²⁰F in the d5/2–s1/2–d3/2 shell model with pairing and quadrupole forces, spin 2

²⁰F is modelled as one proton and three neutrons outside an inert ¹⁶O core, in the finite basis of the orbits 0d5/2, 1s1/2 and 0d3/2 at ε = 0, 0.9 and 5.1 MeV. They interact only through isovector pairing of time-reversed states, with G = 0.8 MeV (so that a J = 0 pair in one orbit gains (j + ½)G), and the force −0.2 MeV·(r₁r₂/b²)² P₂(cos θ₁₂) between distinct nucleons, for oscillator orbitals of length b. Bound E, the lowest of the 87 levels with spin I = 2.

Bounds are rounded outwards (lower ones down, upper ones up). Gaps come from the printed numbers.

Diagonal elements of the interaction V, in MeV:
d5/2–d5/2, J = 0…5: −2.96, −0.37, −0.06, 0.23, 0.28, −0.20
d5/2–s1/2, J = 2, 3: 0.08, −0.40 (T = 0) and −0.08, 0.40 (T = 1)
d5/2–d3/2, J = 1…4: −0.43, 0.15, 0.22, −0.20 (T = 0) and −0.35, −0.04, 0.40, −0.08 (T = 1)
s1/2–s1/2, J = 0, 1: −0.80, 0
s1/2–d3/2, J = 1, 2: −0.40, −0.08 (T = 0) and 0.40, 0.08 (T = 1)
d3/2–d3/2, J = 0…3: −2.09, −0.10, 0.29, −0.10
Between J = 0 pairs in d5/2, s1/2, d3/2, V ≈ [−2.96, −2.08, −2.13; −2.08, −0.80, −1.70; −2.13, −1.70, −2.09].

Average over all determinants of protons (d5/2)¹, neutrons (d5/2)³. Pair counts times means of the unrounded V, isospin 0 then 1, are 1.75·(−0.080) + 4.25·(−0.048) for d5/2–d5/2. With Σε = 0, this centroid, taken without regard to spin, is −0.34.

H is the sum over 6 pairs of V + (ε₁ + ε₂)/3, whose lowest eigenvalues, with their (J, T), are at least −5.188 (0, 1), −0.721 (1, 0), −0.616 (3, 0) and −0.452 (2, 1). So E ≥ 6·(−5.188) ≥ −31.13. By Yang's bound one pair state holds at most 4·22/(2·24) = 11/6 pairs, so filling the multiplets gives E ≥ (11/2)·(−5.188) + (1/2)·(−0.721) ≥ −28.90.

Minimizing ⟨H⟩ over two-body density matrices that obey necessary conditions gives a lower bound. Coupled to good angular momentum, the matrix has 63 entries, with ⟨I²⟩ = 6 (which fixes the spin only on average) and ⟨T²⟩ ≥ 2. D, Q and G require ⟨O†O⟩ ≥ 0 for O = aa, a†a† and a†a, and T1 and T2 require ⟨O†O + OO†⟩ ≥ 0 for a†a†a† and a†a†a, in blocks labelled by the rank and isospin of O. Where a row's optimum clearly violates a block not yet imposed, one is named. The last row gives up isospin averaging, to fix exactly Z = 1 valence proton.
conditions | blocks, largest size | E ≥ | gap | violated eigenvalue | time
D | 10, 5 | −21.14 | 398% | G(1, 0): −0.47 | 30 ms
DQ | 20, 5 | −21.14 | 398% | G(1, 0): −0.47 | 40 ms
DG | 22, 8 | −9.94 | 130% | T2(5/2, 1/2): −0.052 | 70 ms
DQG | 32, 8 | −9.94 | 130% | T2(5/2, 1/2): −0.052 | 80 ms
+T1 | 45, 22 | −9.94 | 130% | T2(5/2, 1/2): −0.052 | 0.2 s
+T2 | 60, 66 | −8.73 | 101% | – | 1 s
+sharp Z | 64, 130 | −7.55 | 72% | – | 20 s
From above, diagonalization (303 states, 20 ms) gives −4.52. So −7.55 ≤ E ≤ −4.52 MeV, with the lower bound from the +sharp Z row, whose own certificate isn't printed. Gaps to that upper bound are shares of 4.18 MeV, the trial state's gain below the centroid.

In the trial state, the DQG certificate's squares make up its gap of 5.42 MeV (G 79%, D 21%). Of its 12 G blocks, these matter most. Listed, from unrounded values, are the lowest eigenvalue at the DQ optimum, the MeV lost if the block is dropped, its squares' value in the trial state, and the main transitions in its leading square.
block | eigenvalue | loss | value | transitions
(1, 0) | −0.47 | 0.95 | 0.28 | 52% d3/2→d5/2, 26% d3/2→d3/2, 12% s1/2→s1/2
(3, 0) | −0.26 | 0.92 | 2.46 | 44% d5/2→d5/2, 31% d3/2→d5/2, 8% s1/2→d5/2
(5, 0) | −0.12 | 0.40 | 1.08 | 100% d5/2→d5/2
(2, 0) | −0.26 | 0.36 | 0.34 | 64% d3/2→s1/2, 15% s1/2→d5/2, 11% s1/2→d3/2
(4, 0) | −0.12 | 0.015 | 0.11 | 90% d3/2→d5/2, 10% d5/2→d3/2

The orbits' occupations (uncertified), and the number of pairs in the fullest J = 0 isotriplet:
optimum | d5/2 | s1/2 | d3/2 | pairs
DQ | 2.60 | 0.93 | 0.47 | 4.12
DQG | 3.03 | 0.74 | 0.23 | 1.94
+T1 | 3.03 | 0.74 | 0.23 | 1.94
+T2 | 3.12 | 0.67 | 0.21 | 1.77
diagonalization | 3.47 | 0.42 | 0.11 | 0.93

The lowest level of each of these spins, with the same H, has these two lower bounds and upper bound:
I | DQG | +T2, proton number fixed exactly | E ≤
0 | −10.35 | −7.16 | −5.90
1 | −10.23 | −7.65 | −3.37
2 | −9.94 | −7.55 | −4.52
3 | −9.46 | −6.94 | −3.52
4 | −8.71 | −5.92 | −4.33
5 | −7.50 | −4.51 | −3.11
6 | −5.67 | −2.49 | 0.37
These figures can't order I = 1, 2, 3 or 4 against I = 0. Above the I = 0 level, I = 5 lies at 1.39 to 4.05 and I = 6 lies at 3.41 to 7.53 MeV. A mixture of the I = 0 and 4 trial states has the same ⟨I²⟩ as I = 2 and an energy of at most −5.42, so no further positivity condition could lift that spin's bound above that energy.